Replacing the long-range repulsion in a C₁₁H₇ radical with three squares by a short-range lower bound

The molecule is C₁₁H₇, with the SMILES [CH2]C(=C)C1=C2C3=C(C=C3)C2=C1. Its 11 carbons, numbered in that order, have one π orbital each, and the 13 bonds are 1–2–3, 4–5–6–7–8–9, 10–11, 2–4, 4–11, 5–10, 6–9 and 7–10. The Hamiltonian is H = −t Σ hᵢⱼ + U Σ nᵢ↑nᵢ↓ + Σ Vᵢⱼ(nᵢ − 1)(nⱼ − 1), where hᵢⱼ = Σσ (c†ᵢσ cⱼσ + h.c.) hops along a bond. Here t = 2.4 eV and U = 8 eV. The geometry is idealized as flat, with bonds of 1.4 Å, regular rings, radial bonds from the rings and 120° angles in the chains; 1–2–4–5 is trans. The last sum has each pair of atoms once. At r Å apart, Vᵢⱼ is the screened form U/(2√(1 + 0.6117r²)) rounded to 0.01 eV, which at the shortest distances gives 2.70 eV at 1.40 Å, 2.17 eV at 1.98 Å and 1.87 eV at 2.42 Å.

E₀ is the lowest energy of this finite Pariser–Parr–Pople model with 11 π electrons. How much of the repulsion can a short-range model keep, while staying below it as an operator?

Bounds are rounded outwards (lower ones down, upper ones up), and the uniform repulsion W is rounded down. Errors come from the printed numbers.

Up to one-body terms the repulsion is ½Σᵢⱼ Vᵢⱼnᵢnⱼ, with Vᵢᵢ = U. Some of its rows are:
atom 1: 8.00, 2.70, 1.87, 1.87, 1.28, 0.96, 0.90, 0.73, 0.76, 1.15, 1.53
atom 2: 2.70, 8.00, 2.70, 2.70, 1.77, 1.24, 1.10, 0.87, 0.94, 1.42, 1.77
atom 3: 1.87, 2.70, 8.00, 1.87, 1.53, 1.18, 0.98, 0.82, 0.93, 1.15, 1.28
atom 4: 1.87, 2.70, 1.87, 8.00, 2.70, 1.66, 1.51, 1.11, 1.16, 2.17, 2.70
atom 5: 1.28, 1.77, 1.53, 2.70, 8.00, 2.70, 2.17, 1.51, 1.66, 2.70, 2.17
atom 6: 0.96, 1.24, 1.18, 1.66, 2.70, 8.00, 2.70, 2.17, 2.70, 2.17, 1.51

Put xᵢ = nᵢ − 1, so that Σxᵢ = 0; all eigenvalues below are on such neutral vectors. If V − W is positive semidefinite on them, dropping ½x·(V − W)x can only lower the energy. This is Onsager's argument, and it leaves the repulsion W and a one-body potential. The simpler model's ground state, tried in the full H, also gives an upper bound. A uniform on-site W can be as large as V's least eigenvalue, 4.538 eV, whose charge pattern is (0.08, −0.24, 0.08, 0.40, −0.45, 0.38, −0.35, 0.19, −0.20, 0.39, −0.27). With W = 4.53 eV, the dropped term's mean in H's numerical ground state is spread over V's eigenvectors as follows.

eigenvalue v | ⟨x²⟩ along it | ½(v − 4.53)⟨x²⟩
4.538 | 0.5752 | 0.002
4.708 | 0.4826 | 0.043
4.944 | 0.4242 | 0.088
5.048 | 0.4330 | 0.112
5.486 | 0.3841 | 0.184
5.923 | 0.2552 | 0.178
6.020 | 0.2410 | 0.180
6.451 | 0.2415 | 0.232
8.268 | 0.1498 | 0.280
11.298 | 0.0700 | 0.237

A small semidefinite program then chooses, for each of three ranges, a W that is positive semidefinite on neutral vectors and makes that mean nearly least, and V − W ⪰ 0 is checked exactly after rounding. The longest-ranged W is not shown. The table has each entry where some W isn't 0.

atom or pair | V | W on-site | W up to one bond
1 | 8.00 | 6.04 | 6.02
2 | 8.00 | 4.13 | 5.87
3 | 8.00 | 6.09 | 5.83
4 | 8.00 | 4.64 | 5.11
5 | 8.00 | 4.19 | 5.19
6 | 8.00 | 4.76 | 5.20
7 | 8.00 | 3.99 | 4.98
8 | 8.00 | 5.30 | 6.10
9 | 8.00 | 4.41 | 6.44
10 | 8.00 | 4.75 | 5.74
11 | 8.00 | 4.51 | 5.45
1–2 | 2.70 | 0 | 0.77
2–3 | 2.70 | 0 | 0.69
2–4 | 2.70 | 0 | 0.50
4–5 | 2.70 | 0 | 0.22
4–11 | 2.70 | 0 | 0.19
5–6 | 2.70 | 0 | 0.42
5–10 | 2.70 | 0 | 0.44
6–7 | 2.70 | 0 | −0.07
6–9 | 2.70 | 0 | 0.65
7–8 | 2.70 | 0 | 0.35
7–10 | 2.70 | 0 | 0.51
8–9 | 2.70 | 0 | 1.10
10–11 | 2.70 | 0 | 0.64

Each interacting model's energy is certified by Barta's inequality in Lieb's cone of spin-reflection-positive states, in about 3.5 s. The best determinant found gives −19.529 eV, which is 1.624 eV above the last row's upper bound. Errors are measured from that bound, as shares of this correlation energy.

W | largest eigenvalue of V − W | dropped term's mean in H's state | Σ⟨nᵢ↑nᵢ↓⟩ in the simpler model | E₀ ≥ | E₀ ≤ | lower bound's error
none (Hartree) | 11.30 | 8.911 | 2.62 | −32.895 | −18.191 | 723%
uniform on-site | 6.77 | 1.536 | 1.82 | −22.838 | −20.979 | 104%
on-site | 6.46 | 1.272 | 1.78 | −22.552 | −21.003 | 86%
up to one bond | 4.57 | 0.544 | 1.70 | −21.734 | −21.112 | 36%
up to two bonds | 2.23 | 0.195 | 1.65 | −21.353 | −21.148 | 12%
all of V | 0.00 | 0.000 | 1.63 | −21.154 | −21.153 | –

Cutting V off in the fluctuations x, while keeping the one-body potential, isn't safe. Taking U alone or U and the bonds' Vᵢⱼ as W leaves least eigenvalues of −3.46 and −3.80 eV in V − W, and gives energies of about −17.535 and −21.015 eV, both above E₀.